Levels of a potential that changes its power in two dimensions, bounded by its classical partition function

In the continuum in two dimensions, H = −∇² + V(r) (ħ = 1, mass ½), with V(r) = 30r²/(1 + r). Bound the lowest level E for |m| = 0, 1, 2, 5, 7, 8 and 10, from integrals of the Boltzmann factor e^(−tV). Errors, in brackets, are relative to the kinetic energy.

Bounds are rounded outwards (lower ones down, upper ones up). Errors come from the printed numbers, unless stated otherwise.

Dividing out r^|m| makes each of these levels a ground state in D = 2 + 2|m| dimensions. There the classical partition function is Z = cJ/t^(D/2), with J = ∫r^(D−1) e^(−tV) dr and c = 2^(1−D)/Γ(D/2). Golden–Thompson gives e^(−tE) ≤ Z for every t (Symanzik's bound). One can instead bound the kinetic energy by the density's entropy (log-Sobolev), and then use Gibbs' variational principle. That raises the bound to E ≥ (D ln(e/2) − ln Z)/t, which is exact for an oscillator. For comparison, Hardy's inequality gives E ≥ min[V + 0.25(D − 2)²/r²]. From above, ψ = e^(−tV/2) has the energy ⟨V⟩ + 0.25t²⟨V′²⟩, where V′ = 30r(2 + r)/(1 + r)². Integrals are enclosed in interval arithmetic, and errors are measured from the middle of a validated node count's interval.

For m = 0, D = 2, c = 1/2 and 8.5856 < E < 8.5857, with a kinetic energy near 3.84.
- Symanzik, at t = 0.34: J ≈ 0.07484 and ln Z ≈ −2.207, so E ≥ 6.49 (55%).
- Log-Sobolev, at t = 0.26: J ≈ 0.10402, so tE is at least about 0.6137 + 1.6092, and E ≥ 8.549 (0.95%). Numerically, Gibbs' step causes 79% of the unrounded error.
- The trial state, at t = 0.26: ⟨V⟩ ≈ 4.779 and ⟨V′²⟩ ≈ 232.32, so E ≤ 8.71 (3.2%).

The log-Sobolev bound in the other sectors:
|m| | c | t | J | ln Z | lower
1 | 1/8 | 0.28 | 0.023088 | −3.3020 | 16.176 (0.87%)
2 | 1/64 | 0.3 | 0.010261 | −5.1264 | 23.225 (0.77%)
5 | 1/245760 | 0.35 | 0.006993 | −11.076 | 42.16 (0.66%)
7 | 1/165150720 | 0.37 | 0.01938 | −14.912 | 53.57 (0.53%)
8 | 1/5284823040 | 0.38 | 0.04002 | −16.898 | 59.00 (0.51%)
10 | 1/7610145177600 | 0.4 | 0.2370 | −21.021 | 69.42 (0.47%)

The other two lower bounds, the trial state's upper bound, and the true level with its uncertified kinetic energy:
|m| | Hardy | Symanzik | trial state | E between | ⟨T⟩
1 | 8.99 (102%) | 12.35 (55%) | 16.44 (2.9%) | 16.2376 and 16.2377 | 7.09
2 | 16.74 (66%) | 17.82 (55%) | 23.56 (2.6%) | 23.3020 and 23.3021 | 9.99
5 | 36.8 (31%) | 32.6 (55%) | 42.63 (2.0%) | 42.275 and 42.276 | 17.5
7 | 48.6 (23%) | 41.6 (55%) | 54.07 (1.8%) | 53.685 and 53.686 | 21.8
8 | 54.2 (21%) | 45.9 (56%) | 59.52 (1.7%) | 59.120 and 59.121 | 23.8
10 | 64.9 (17%) | 54.2 (55%) | 69.96 (1.5%) | 69.550 and 69.551 | 27.7

Hardy beats Symanzik for |m| = 5, 7, 8 and 10, but never beats log-Sobolev here.